An expectation value from energy bounds for a cosh-type well on the line

(a) A particle on the line has H = −d²/dx² + V with V = (1/2) cosh²x − 2 sech²x (ħ²/2m = 1). E₀ is its lowest energy. Enclose ⟨cosh²x⟩₀, the average in the eigenstate of energy E₀.
(b) As in (a), with V = (1/2) cosh²x − 4 sech²x.
(c) As in (a), with V = (1/2) cosh²x − 10 sech²x.

Bounds are rounded outwards (lower ones down, upper ones up). Gaps and percentages come from the rounded numbers as printed.

(a) The ground state has no node, so work among even states. Put y = sech²x ∈ (0, 1], so that y′ = −2y tanh x, tanh²x = 1 − y and V = 1/(2y) − 2y.

If H + λO ≥ e, then E₀ + λ⟨O⟩₀ ≥ e. With an upper bound on E₀, each sign of λ bounds ⟨O⟩₀ from one side. Here O = 1/y. Take ψ = (1 − 2y/5)φ with φ = (sech x)^(5/2), so that ψ′/φ = (9y/5 − 5/2) tanh x. Averaging over the normalized φ², ⟨yⁿ⁺¹⟩/⟨yⁿ⟩ = (2n + 5)/(2(n + 3)), so ⟨1/y⟩ = 4/3, ⟨y⟩ = 5/6, ⟨y²⟩ = 35/48 and ⟨y³⟩ = 21/32. Then
  norm = ⟨1 − 4y/5 + 4y²/25⟩ = 1 − 2/3 + 7/60 = 9/20
  kinetic = ⟨25/4 − 61y/4 + 306y²/25 − 81y³/25⟩ = 25/4 − 305/24 + 357/40 − 1701/800 = 817/2400
  potential = ⟨1/(2y) − 2/5 − 48y/25 + 8y²/5 − 8y³/25⟩ = 2/3 − 2/5 − 8/5 + 7/6 − 21/100 = −113/300
and E₀ ≤ (817/2400 − 113/300)/(9/20) = −29/360 < −0.08.

For real W(x), integrating ‖ψ′ + Wψ‖² by parts gives H = A†A + U, with A = d/dx + W and U = V + W′ − W². As A†A ≥ 0, H ≥ inf U, and a number lies under U if the difference can be written with no negative term.

With λ = 1, V becomes 3/(2y) − 2y. For W = (61/25 − 18y/25) tanh x,
  W′ = 97y/25 − 54y²/25 and W² = 3721/625 − 5917y/625 + 504y²/125 − 324y³/625
  U = 3/(2y) − 3721/625 + 7092y/625 − 774y²/125 + 324y³/625
  y(U − 61/50) = 3/2 − 8967y/1250 + 7092y²/625 − 774y³/125 + 324y⁴/625 = (1 − y)[(y − 1/2)²(1017/350 − 324y/625) + (19683/8750)(y − 95/162)²] ≥ 0
so H + O ≥ 61/50 = 1.22. Hence ⟨O⟩₀ ≥ (61/50 + 29/360) = 2341/1800 > 1.30.

With λ = −1/2, V becomes −2y. For W = tanh x,
  W′ = y and W² = 1 − y
  U = −1
so H − (1/2)O ≥ −1. Hence ⟨O⟩₀ ≤ (−1 + 29/360)/(−1/2) = 331/180 < 1.84.

So 1.30 ≤ ⟨cosh²x⟩₀ ≤ 1.84, a gap of 49% of the observable's standard deviation (1.11). Numerically (uncertified) ⟨cosh²x⟩₀ ≈ 1.544. On the same scale the lower bound misses it by 22%, and the upper by 27%.

(b) Put y = sech²x ∈ (0, 1], so that y′ = −2y tanh x, tanh²x = 1 − y and V = 1/(2y) − 4y.

Take ψ = (1 − y/3)φ with φ = (sech x)^(5/2), so that ψ′/φ = (3y/2 − 5/2) tanh x. Averaging over the normalized φ², ⟨yⁿ⁺¹⟩/⟨yⁿ⟩ = (2n + 5)/(2(n + 3)), so ⟨1/y⟩ = 4/3, ⟨y⟩ = 5/6, ⟨y²⟩ = 35/48 and ⟨y³⟩ = 21/32. Then
  norm = ⟨1 − 2y/3 + y²/9⟩ = 1 − 5/9 + 35/432 = 227/432
  kinetic = ⟨25/4 − 55y/4 + 39y²/4 − 9y³/4⟩ = 25/4 − 275/24 + 455/64 − 189/128 = 163/384
  potential = ⟨1/(2y) − 1/3 − 71y/18 + 8y²/3 − 4y³/9⟩ = 2/3 − 1/3 − 355/108 + 35/18 − 7/24 = −281/216
and E₀ ≤ (163/384 − 281/216)/(227/432) = −3029/1816 < −1.6679. That decimal is used below.

With λ = 2/3, V becomes 7/(6y) − 4y. For W = (7/3 − y/3) tanh x,
  W′ = 3y − y² and W² = 49/9 − 7y + 5y²/3 − y³/9
  U = 7/(6y) − 49/9 + 6y − 8y²/3 + y³/9
  y(U + 415/486) = 7/6 − 2231y/486 + 6y² − 8y³/3 + y⁴/9 = (y − 2/3)²[(1 − y)(65/27 − y/9) + 5/27] + (7/486)(1 − y) ≥ 0
so H + (2/3)O ≥ −415/486 > −0.854. Hence ⟨O⟩₀ ≥ (−415/486 + 1.6679)/(2/3) > 1.220.

With λ = −1/3, V becomes 1/(6y) − 4y. For W = (26/15 − y/10) tanh x,
  W′ = 29y/15 − 3y²/10 and W² = 676/225 − 754y/225 + 107y²/300 − y³/100
  U = 1/(6y) − 676/225 + 289y/225 − 197y²/300 + y³/100
  y(U + 11/5) = 1/6 − 181y/225 + 289y²/225 − 197y³/300 + y⁴/100 = (1 − y)[(y − 1/2)²(191/300 − y/100) + 3/400 + y/720] ≥ 0
so H − (1/3)O ≥ −11/5 = −2.2. Hence ⟨O⟩₀ ≤ (−11/5 + 1.6679)/(−1/3) = 15963/10000 < 1.597.

So 1.220 ≤ ⟨cosh²x⟩₀ ≤ 1.597, a gap of 43% of the observable's standard deviation (0.872). Numerically (uncertified) ⟨cosh²x⟩₀ ≈ 1.4231. On the same scale the lower bound misses it by 23%, and the upper by 20%.

(c) Put y = sech²x ∈ (0, 1], so that y′ = −2y tanh x, tanh²x = 1 − y and V = 1/(2y) − 10y.

Take ψ = (1 − y/16)φ with φ = sech³x, so that ψ′/φ = (5y/16 − 3) tanh x. Averaging over the normalized φ², ⟨yⁿ⁺¹⟩/⟨yⁿ⟩ = 2(n + 3)/(2n + 7), so ⟨1/y⟩ = 5/4, ⟨y⟩ = 6/7, ⟨y²⟩ = 16/21 and ⟨y³⟩ = 160/231. Then
  norm = ⟨1 − y/8 + y²/256⟩ = 1 − 3/28 + 1/336 = 43/48
  kinetic = ⟨9 − 87y/8 + 505y²/256 − 25y³/256⟩ = 9 − 261/28 + 505/336 − 125/1848 = 4117/3696
  potential = ⟨1/(2y) − 1/16 − 5119y/512 + 5y²/4 − 5y³/128⟩ = 5/8 − 1/16 − 15357/1792 + 20/21 − 25/924 = −139599/19712
and E₀ ≤ (4117/3696 − 139599/19712)/(43/48) < −6.6619. That decimal is used below.

With λ = 1, V becomes 3/(2y) − 10y. For W = (339/100 − 9y/25) tanh x,
  W′ = 411y/100 − 27y²/25 and W² = 114921/10000 − 139329y/10000 + 3213y²/1250 − 81y³/625
  U = 3/(2y) − 114921/10000 + 80429y/10000 − 4563y²/1250 + 81y³/625
  y(U + 547/100) = 3/2 − 60221y/10000 + 80429y²/10000 − 4563y³/1250 + 81y⁴/625 = (1 − y)[(y − 2/3)²(837/250 − 81y/625) + (3/250 − y/2000)] ≥ 0
so H + O ≥ −547/100 = −5.47. Hence ⟨O⟩₀ ≥ (−547/100 + 6.6619) = 11919/10000 > 1.191.

With λ = −1/3, V becomes 1/(6y) − 10y. For W = (41/15) tanh x,
  W′ = 41y/15 and W² = 1681/225 − 1681y/225
  U = 1/(6y) − 1681/225 + 46y/225
  y(U + 7991/1125) = 1/6 − 46y/125 + 46y²/225 = (46/225)(y − 9/10)² + 2/1875 ≥ 0
so H − (1/3)O ≥ −7991/1125 > −7.104. Hence ⟨O⟩₀ ≤ (−7991/1125 + 6.6619)/(−1/3) = 39709/30000 < 1.324.

So 1.191 ≤ ⟨cosh²x⟩₀ ≤ 1.324, a gap of 27% of the observable's standard deviation (0.498). Numerically (uncertified) ⟨cosh²x⟩₀ ≈ 1.2528. On the same scale the lower bound misses it by 12%, and the upper by 14%.